Is there a complete gap above band 4 of a rectangular lattice with plane group p2gg?

An atom in the infinite continuum has H = −∇² + V with

V = −5 cos x cos y + 3 cos 2x + 5 sin 2x sin y.

The coordinates are the phases bᵢ·r of the cell's reciprocal basis, so ∇² = ∂x² + 1.5∂y², with energies in units of ħ²b₁²/2m. Reciprocal vectors G = (h, j) have integer entries, and |G|² = h² + 1.5j². Bound Δ = min E₅(k) − max E₄(k), over the whole Brillouin zone of the primitive cell.

Bounds are rounded outwards (lower ones down, upper ones up), and squared distances are rounded up. Percentages and bounds on Δ come from the printed numbers, unless marked “before rounding” or “by slope”.

Term by term V ≥ −(5×1 + 3×1 + 5×1) = −13, and subdividing the cell proves V ≥ v = −6.54. Treated as separate oscillators (uncertified), the wells give Δ ≈ 3.9.

well at (in units of π) | per primitive cell | V | curvatures κ | quanta √(2κ) | lowest level
(0.69, 0.67) | 4 | −6.54 | 7.78, 22.2 | 3.94, 6.66 | −1.24

Symmetry and time reversal leave 1/4 of the zone, a quadrilateral with corners Γ = (0, 0), X = (1/2, 0), Y = (0, 1/2) and S = (1/2, 1/2), where |k|² ≤ 5/8. Plane waves up to a cutoff give upper bounds. On the rest H(k) ≥ d(G) = (|G| − |k|max)² − 6.54. If every d exceeds 0.8, subtracting Σ V|G⟩⟨G|V/(d − 0.8) over them (Schur) gives a lower matrix, whose levels below 0.8 are lower bounds at every k. Where a coarse search puts the edges, the two matrices give:

G² up to | waves | least d | E₄ at Γ | E₅ at Γ
4 | 11 | (√5.5 − 0.791)² − 6.54 ≈ −4.1 | ≤ −0.69, no lower bound | ≤ 1.18, no lower bound
9 | 23 | (√10 − 0.791)² − 6.54 ≈ −0.9 | ≤ −1.25, no lower bound | ≤ 0.33, no lower bound
17.5 | 51 | (√22 − 0.791)² − 6.54 ≈ 8.7 | [−1.509, −1.472] | [0.059, 0.092]
38.5 | 103 | (√40 − 0.791)² − 6.54 ≈ 24.1 | [−1.48413, −1.48406] | [0.07918, 0.07932]

With 103 waves, the symmetry points and corners show that Δ ≤ 0.08 + 1.49 = 1.57:

k | levels for V = 0 | lower bands, roughly | E₄ | E₅
Γ | 0, 1 (×2), 3/2 (×2) | −2.4, −2.0, −1.9 | [−1.49, −1.48] | [0.07, 0.08]
X | 1/4 (×2), 7/4 (×4) | −2.3, −2.3, −1.6 | [−1.62, −1.61] | [0.13, 0.15]
Y | 3/8 (×2), 11/8 (×4) | −2.2, −2.2, −1.8 | [−1.82, −1.81] | [0.62, 0.63]
S | 5/8 (×4), 21/8 (×4) | −2.2, −2.2, −1.8 | [−1.83, −1.82] | [0.73, 0.74]

In between, use that H(k) − |k|² is affine in k. Cut the domain into six cells and freeze the four lowest states of each centre. Their top Ritz value is at least E₄ and convex in k, so the corners prove E₄ ≤ −1.36:

corners | top Ritz value there
Γ, (0, 1/4), (1/4, 1/4) | −1.36, −1.56, −1.56
Γ, (1/4, 0), (1/4, 1/4) | −1.41, −1.47, −1.51
(0, 1/4), Y, (1/4, 1/4) | −1.57, −1.74, −1.56
(1/4, 0), X, (1/4, 1/4) | −1.47, −1.53, −1.52
(1/4, 1/4), Y, S | −1.57, −1.70, −1.71
(1/4, 1/4), X, S | −1.58, −1.40, −1.70

For E₅, cut the domain afresh, and in each cell add to the lower matrix a large multiple of the projector on the centre's four lowest states. That has rank four, so the least eigenvalue μ is still at most E₅. For any point c, μ − |k − c|² is concave in k, so its least value at the corners bounds the whole cell. With rounded entries this gives E₅ ≥ −0.03:

corners | μ there | c | squared distance to c | least difference
Γ, (0, 1/4), (1/4, 1/4) | −0.03, 0.20, 0.22 | Γ | 0, 0.10, 0.16 | −0.03
Γ, X, (1/4, 1/4) | 0.04, 0.07, 0.16 | (0.22, 0) | 0.05, 0.08, 0.10 | −0.01
(0, 1/4), Y, (1/4, 1/4) | 0.20, 0.55, 0.24 | (0.05, 0.25) | 0.01, 0.10, 0.04 | 0.19
(1/4, 1/4), Y, S | 0.20, 0.54, 0.65 | (1/4, 1/4) | 0, 0.16, 0.16 | 0.20
(1/4, 1/4), X, (1/2, 1/4) | 0.24, 0.03, 0.32 | X | 0.16, 0, 0.10 | 0.03
(1/4, 1/4), (1/2, 1/4), S | 0.23, 0.33, 0.67 | (1/4, 1/4) | 0, 0.07, 0.16 | 0.23

Conversely, E₄ ≥ −1.48413 at Γ and E₅ ≤ 0.07932 there too, so Δ ≤ 1.56345. The slack is the distance to that, as a share of its size. Now bisect the worst cell repeatedly, each half keeping its parent's bound if that is better. Here the corner values and distances aren't rounded. For comparison, the last column uses only that √(E + 6.54) has slope at most 1 in k, with at least as many cells.

cells | max E₄ ≤ | min E₅ ≥ | Δ ≥ | slack | time | Δ ≥, by slope
2 + 2 | −1.13 | −0.24 | 0.89 | 43% | 22 ms | −2.47
6 + 6 | −1.36 | −0.03 | 1.33 | 15% | 88 ms | −0.97
24 + 24 | −1.4820 | 0.0742 | 1.5562 | 0.46% | 0.4 s | 0.51
100 + 100 | −1.48406 | 0.07918 | 1.56324 | 0.013% | 1.5 s | 1.11

So 1.56324 ≤ Δ ≤ 1.56345, and the gap is complete. Before rounding, the cutoff's uncertainty in the two levels behind the upper bound makes up nearly all of this interval. Discarding the cells whose bounds rule them out puts the maximum within 0.063 of Γ and the minimum within 0.11 of Γ, up to symmetry. The oscillator estimate is about 2.5 times the gap.

The same proof at other depths gives:

V scaled by | max E₄ | min E₅ | Δ
0.25 | [1.26, 1.27] | [1.60, 1.61] | [0.33, 0.35]
0.5 | [0.50, 0.52] | [1.24, 1.25] | [0.72, 0.75]
0.75 | [−0.44, −0.43] | [0.71, 0.72] | [1.14, 1.16]
1 | [−1.48413, −1.48406] | [0.07918, 0.07932] | [1.56324, 1.56345]